NO¹⁴⁺ at a bond length of 1, 3dσ state: a lower bound for an excited state, by cutting at its nodes

An electron moves around two fixed nuclei on the z axis: A, of charge 8, at z = −0.5, and B, of charge 7, at z = 0.5. Its distances are a from A and b from B. In atomic units, without the constant Coulomb energy between A and B,
  H = −∇²/2 + V, with V = −8/a − 7/b.
Use the prolate spheroidal coordinates λ = a + b and μ = a − b, and let p = λ² − μ², so that λ ≥ 1, −1 ≤ μ ≤ 1 and V = 2μ/p − 30λ/p. The eigenfunctions with angular momentum 0 about the axis can be taken to be a function of λ times a function of μ. E is the energy of the one with no nodes in λ and two nodes in μ, named here by its united-atom limit. Numerically, E ≈ −17.1392 (computed). The task is to prove E ≥ −17.15 without a basis set.

On functions of λ and μ, 0.5p(H + 17.15) acts as the sum of
  L = −(λ² − 1)∂²/∂λ² − 2λ∂/∂λ + 8.575λ² − 15λ and
  M = −(1 − μ²)∂²/∂μ² + 2μ∂/∂μ + μ − 8.575μ².
Let F be L's eigenvalue with no nodes, and G be M's with two nodes. If −17.15 is replaced by a higher energy, F + G falls, because p > 0, and it vanishes at E. So the claim is that F + G ≥ 0. Numerically F ≈ −2.35595 and G ≈ 2.36258, so the two lower bounds can afford to lose 0.00663 between them.

To bound an eigenvalue with n nodes, cut the range at any n points. Vanishing there is n conditions, so by the min–max principle the eigenvalue is at least the lowest of the pieces' own lowest eigenvalues, for functions that vanish at the cuts. Nothing is lost if the cuts are at the true nodes. By Barta's inequality, a piece's lowest eigenvalue is at least the infimum of w = Lφ/φ, or Mφ/φ, for any smooth φ that is positive inside it. Take φ to be exp(−S) times a factor that vanishes at the cuts, with separate coefficients in S on each piece. Each round works on one variable, and first tries moving its cuts, if any are free to move. If there are none, or that wins back too little of the loss, it adds a term instead. The terms to try are drawn at random from a short list, with some constants sized from the computed mean of λ. They are judged by the total over the pieces, since moving the cuts can share out a gain. Optimized values are only computed. The losses come from the printed numbers, as does the final percentage, which is rounded up.

λ needs no cut.
On λ ≥ 1, with φ = exp(−αλ),
  w = −α²(λ² − 1) + (2α − 15)λ + 8.575λ².
The best choice is α ≈ 2.07, for which inf w ≈ −2.588.

First cut μ at the nodes of the united atom's spherical harmonic, μ = −0.58 and 0.58. With only μ in S, some piece has no bound (computed), so include μ² too.
On −1 ≤ μ ≤ −0.58, with φ = (−0.58 − μ) exp(−αμ − βμ²),
  w = 2β(1 − μ²) + (1 − 2α)μ − (4β + 8.575)μ² − 2α(1 − μ²)/(−0.58 − μ) − 2μ/(−0.58 − μ) − 4βμ(1 − μ²)/(−0.58 − μ) − (1 − μ²)(α + 2βμ)².
The best choice is α ≈ 0.107 and β ≈ −0.661, for which inf w ≈ −2.0.
On −0.58 ≤ μ ≤ 0.58, with φ = (0.58 + μ)(0.58 − μ) exp(−αμ − βμ²),
  w = 2β(1 − μ²) + (1 − 2α)μ − (4β + 8.575)μ² − (6μ² − 2)/((0.58 + μ)(0.58 − μ)) − 4αμ(1 − μ²)/((0.58 + μ)(0.58 − μ)) − 8βμ²(1 − μ²)/((0.58 + μ)(0.58 − μ)) − (1 − μ²)(α + 2βμ)².
The best choice is α ≈ 0.067 and β ≈ −0.239, for which inf w ≈ 5.4.
On 0.58 ≤ μ ≤ 1, with φ = (μ − 0.58) exp(−αμ − βμ²),
  w = 2β(1 − μ²) + (1 − 2α)μ − (4β + 8.575)μ² + 2α(1 − μ²)/(μ − 0.58) + 2μ/(μ − 0.58) + 4βμ(1 − μ²)/(μ − 0.58) − (1 − μ²)(α + 2βμ)².
The best choice is α ≈ −0.234 and β ≈ −0.551, for which inf w ≈ −0.2.

Round 1. The bounds lose 0.23 on F and 4.4 on G, so work on G. The lowest piece is −1 ≤ μ ≤ −0.58. A piece's level rises as it shrinks, so adjust the cuts numerically, towards equal bounds. Rounded, the new cuts are at μ = −0.7546 and 0.7028, and inf w on the pieces is 2.321, 2.323 and 2.323.

Round 2. The bounds lose 0.23 on F and 0.042 on G, so work on F. The best S is about 2.07λ, for which w is −2.29, −2.58, −1.78, 7.51 and 54.08 at λ = 1, 1.3, 1.7, 2.8 and 4.9. Try another term in S:
  term | inf w
  1/(2 + λ) | −2.3593
  λ³ | not tried, as it would send w to −∞ for large λ
  1/(1 + λ) | −2.3693
  ln(1 + λ) | −2.3804
Keep 1/(2 + λ), so that S = αλ + β/(2 + λ).

Round 3. The bounds lose 0.0034 on F and 0.042 on G, so work on G. An attempt to move the cuts gains little. The piece whose bound is furthest below its own computed level is −0.7546 ≤ μ ≤ 0.7028, where the best S is about 0.1934μ − 0.663μ², for which w is 4.162, 2.345, 2.370, 2.341 and 2.489 at μ = −0.7, −0.4, 0, 0.3 and 0.6. Try another term in S:
  term | inf w on each piece
  μ⁴ | 2.322, 2.338, 2.325
  1/(2 + μ) | 2.322, 2.357, 2.325
  ln(2 + μ) | 2.322, 2.353, 2.325
  ln(1 + μ²) | 2.322, 2.340, 2.325
  ln(2 − μ) | 2.322, 2.332, 2.325
Keep 1/(2 + μ), which has the highest total, so that S = αμ + βμ² + γ/(2 + μ).

Round 4. The bounds lose 0.0034 on F and 0.041 on G, so work on G. The lowest piece is −1 ≤ μ ≤ −0.7546. A piece's level rises as it shrinks, so adjust the cuts numerically, towards equal bounds. Rounded, the new cuts are at μ = −0.7552 and 0.7036, and inf w on the pieces is 2.3491, 2.3467 and 2.3484.

Round 5. The bounds lose 0.0034 on F and 0.016 on G, so work on G. An attempt to move the cuts gains little. The piece whose bound is furthest below its own computed level is −0.7552 ≤ μ ≤ 0.7036, where the best S is about 0.3197μ − 0.7353μ² + 0.555/(2 + μ), for which w is 2.423, 2.347, 2.364, 2.348 and 2.896 at μ = −0.7, −0.4, 0, 0.3 and 0.6. Try another term in S:
  term | inf w on each piece
  ln(1 + μ²) | 2.3491, 2.3634, 2.3486
  1/(2 − μ) | 2.3491, 2.3554, 2.3486
  μ³ | 2.3491, 2.3501, 2.3486
  μ⁴ | 2.3491, 2.3584, 2.3486
Keep ln(1 + μ²), which has the highest total, so that S = αμ + βμ² + γ/(2 + μ) + δ ln(1 + μ²).

Round 6. The bounds lose 0.0034 on F and 0.014 on G, so work on G. The lowest piece is 0.7036 ≤ μ ≤ 1. A piece's level rises as it shrinks, so adjust the cuts numerically, towards equal bounds. Rounded, the new cuts are at μ = −0.75542 and 0.70394, and inf w on the pieces is 2.3589, 2.3588 and 2.3588.

Round 7. The bounds lose 0.0034 on F and 0.0038 on G, so work on G. An attempt to move the cuts gains little. The piece whose bound is furthest below its own computed level is −0.75542 ≤ μ ≤ 0.70394, where the best S is about 0.26593μ − 0.61722μ² + 0.322/(2 + μ) − 0.087 ln(1 + μ²), for which w is 2.3947, 2.3621, 2.3628, 2.3633 and 2.4353 at μ = −0.7, −0.4, 0, 0.3 and 0.6. Try another term in S:
  term | inf w on each piece
  μ⁶ | 2.3589, 2.3609, 2.3588
  1/(2 − μ) | 2.3589, 2.3608, 2.3588
  μ³ | 2.3589, 2.3616, 2.3588
Keep μ³, which has the highest total, so that S = αμ + βμ² + γ/(2 + μ) + δ ln(1 + μ²) + ημ³.

Round 8. The bounds lose 0.0034 on F and 0.0038 on G, so work on G. The lowest piece is 0.70394 ≤ μ ≤ 1. A piece's level rises as it shrinks, so adjust the cuts numerically, towards equal bounds. Rounded, the new cuts are at μ = −0.75546 and 0.70401, and inf w on the pieces is 2.36073, 2.36072 and 2.36086.

The bounds are now about −2.35928 and 2.36072, whose sum is safely positive. So it is enough to prove F ≥ −2.36 and G ≥ 2.36. On each piece, try subsets of the terms, and keep the fewest that leave room for rounding. Round their coefficients one at a time, optimizing the rest again. With these rounded coefficients, each piece's inequality is one for a polynomial on an interval, and is proved by Bernstein subdivision:
  λ ≥ 1: φ = exp(−S) with S = 2.776λ + 6.66/(2 + λ) gives w ≥ −2.36
  −1 ≤ μ ≤ −0.75546: φ = (−0.75546 − μ) exp(−S) with S = 1.3787μ − 0.265μ² + 0.03/(2 + μ) gives w ≥ 2.36
  −0.75546 ≤ μ ≤ 0.70401: φ = (0.75546 + μ)(0.70401 − μ) exp(−S) with S = 0.2351μ − 0.5892μ² + 0.2/(2 + μ) − 0.1 ln(1 + μ²) − 0.01μ³ gives w ≥ 2.36
  0.70401 ≤ μ ≤ 1: φ = (μ − 0.70401) exp(−S) with S = −0.7219μ² + 3.74/(2 + μ) + 0.09μ³ gives w ≥ 2.36
Hence F + G ≥ 0, and E ≥ −17.15, which is within 0.064% of the computed E.